Ground-space overlaps and the gap of a qutrit chain with a matrix-product ground state

On an infinite chain with the states |0⟩, |1⟩, |2⟩, Ω has amplitudes ⋯A(s₁)A(s₂)⋯, where
A(0) = [[1,2], [1,−1]]
A(1) = [[1,1], [1,1]]
A(2) = [[1,−1], [2,−1]]
In H = Σhᵢ, each h projects 2 adjacent sites on the kernel of their density matrix in Ω. Bound the bulk gap Δ.

All bounds are rounded outwards (lower ones down, upper ones up). Percentages come from the printed bounds.

The entries of A(s₁)A(s₂) give the 2-site states that occur in Ω:
(1,1): 3|00⟩ + 3|01⟩ + 5|02⟩ + 2|10⟩ + 2|11⟩ + 3|12⟩ − |22⟩
(1,2): 3|01⟩ − 3|02⟩ + |10⟩ + 2|11⟩ − 2|12⟩ + 3|20⟩
(2,1): −|02⟩ + 2|10⟩ + 2|11⟩ + 3|12⟩ + |20⟩ + |21⟩
(2,2): 3|00⟩ + |10⟩ + 2|11⟩ − 2|12⟩ + 5|20⟩ + |21⟩ − |22⟩
They span 4 of 9 dimensions. Products of length 2 span all 2×2 matrices and 3 sites have exactly 4 zero-energy states. So on any longer stretch those differ only by their end indices, and Ω is the infinite chain's only one.

Lower bounds. Let εₘ be the least nonzero level of m consecutive terms with open ends. Terms more than 1 apart commute, so their products are ≥ 0, and ‖h‖ ≤ 1. Squaring the block and adding its translates, as Knabe did, then gives Δ ≥ (mεₘ − 1)/(m − 1), which no length below makes positive. A semidefinite program also finds a γ for which H² − γH splits into positive m-term pieces and positive distant products, so Δ ≥ γ.
m | largest matrix | εₘ ≥ | unknowns in the program | γ | seconds
2 | 27 | 0.1352 | 15 | fails (≈ −0.51) | 0.02
3 | 81 | 0.1036 | 276 | fails (≈ −0.013) | 0.1
4 | 243 | 0.0802 | 3003 | 0.0313 | 7
5 | 729 | 0.0687 | – | not run | 0.3

The transfer map E(X) = ΣA(s)XA(s)ᵀ is [[3,2,2,6], [4,−1,1,0], [4,1,−1,0], [6,−2,−2,3]] on X₁₁,X₁₂,X₂₁,X₂₂. From (x + 2)(x − 9)(x² + 3x − 16) = 0 its top eigenvalue is λ = 9, with left eigenvector L = diag(1, 1) and right R = [[27,12], [12,19]]. The next in modulus is −5.77, so the correlation length is 2.25.

Inner products of n-site ground states are entries of Eⁿ:
E²: [[61,−6,−6,36], [12,10,6,24], [12,6,10,24], [20,6,6,45]]
E³: [[351,50,50,474], [244,−28,−20,144], [244,−20,−28,144], [378,−50,−50,255]]
E⁴: [[4297,−246,−246,3528], [1404,208,192,1896], [1404,192,208,1896], [2264,246,246,3033]]
E⁵: [[32091,1538,1538,36366], [17188,−1000,−968,14112], [17188,−968,−1000,14112], [26958,−1538,−1538,22683]]
They fix δ = ‖G_XY G_YZ − G_XYZ‖, where G projects on the zero-energy states of adjacent stretches X, Y, Z. Following Fannes, Nachtergaele and Werner, cover the chain by blocks XY of m terms, s = |X| = |Z| sites apart. Each is at least εₘ(1 − G), and those projectors add up to an operator with gap at least 1 − 2δ. Averaging over the s placements gives Δ ≥ (s/m)εₘ(1 − 2δ):
2+1+2 sites: δ ≤ 0.854, no bound
2+2+2 sites: δ ≤ 0.429, Δ ≥ (2/3)·0.1036·0.142 ≥ 0.00980
3+2+3 sites: δ ≤ 0.473, Δ ≥ (3/4)·0.0802·0.054 ≥ 0.00324
3+3+3 sites: δ ≤ 0.326, Δ ≥ (3/5)·0.0687·0.348 ≥ 0.0143
Nachtergaele's martingale method instead sorts an excitation by the leftmost site Z at which it leaves the ground space. If YZ has n sites and m terms, X is infinite and δ√n < 1, then Δ ≥ εₘ(1 − δ√n)²/m:
∞+2+1 sites: δ ≤ 0.433, δ√3 ≤ 0.75, Δ ≥ 0.1352·0.25²/2 ≥ 0.00422
∞+3+1 sites: δ ≤ 0.302, δ√4 ≤ 0.604, Δ ≥ 0.1036·0.396²/3 ≥ 0.00541
∞+4+1 sites: δ ≤ 0.184, δ√5 ≤ 0.412, Δ ≥ 0.0802·0.588²/4 ≥ 0.00693
∞+5+1 sites: δ ≤ 0.122, δ√6 ≤ 0.299, Δ ≥ 0.0687·0.701²/5 ≥ 0.00675

One site has density matrix [[173,109,38], [109,140,55], [38,55,101]]/414. A single mode Σₓe^(ikx)(Oₓ − ⟨O⟩)Ω is orthogonal to Ω, so Δ is at most its energy f/S, where f and S are the Fourier sums over all x of ⟨O₀†HOₓ⟩ and of the connected Cₓ = ⟨O₀†Oₓ⟩. Cₓ and S come from unrounded values:
O | ⟨O⟩ | C₀, C₁, C₂ | f | k | S | Δ ≤
|0⟩⟨0| | 173/414 | 0.243, −0.0635, 0.0409 | 0.207 + 0.0141 cos k | π | 0.598 | 0.323
|0⟩⟨1| | 109/414 | 0.269, 0.0184, 0.0158 | 0.2710 + 0.04027 cos k | π | 0.2687 | 0.859
|0⟩⟨2| | 19/207 | 0.236, −0.0294, 0.0238 | 0.344 + 0.00699 cos k | π | 0.430 | 0.784
|1⟩⟨0| | 109/414 | 0.349, 0.0184, 0.0158 | 0.3940 − 0.001986 cos k | 0 | 0.4237 | 0.926
|1⟩⟨1| | 70/207 | 0.224, 0.0359, −0.00581 | 0.1895 + 0.06914 cos k | 2π/3 | 0.2094 | 0.740
|1⟩⟨2| | 55/414 | 0.226, −55/19044, 0.00999 | 0.246 + 0.0297 cos k | π | 0.309 | 0.700
|2⟩⟨0| | 19/207 | 0.409, −0.0294, 0.0238 | 0.580 + 0.0560 cos k | π | 0.604 | 0.868
|2⟩⟨1| | 55/414 | 0.321, −55/19044, 0.00999 | 0.3201 + 0.09194 cos k | π | 0.4032 | 0.566
|2⟩⟨2| | 101/414 | 0.184, −0.0472, 0.0405 | 0.148 + 0.00505 cos k | π | 0.491 | 0.292
Optimizing a plane wave of one tensor that replaces the A's on 1, 2, 3, 4, 5 sites (8, 24, 72, 216, 648 parameters, 3 s) gives Δ ≤ 0.0442, 0.0328, 0.0325, 0.0325, 0.0325 at k = π.

So 0.0313 ≤ Δ ≤ 0.0325, a width of 3.7% of the upper bound. Overlapping blocks reach 44% of the upper bound, and the martingale method 21%.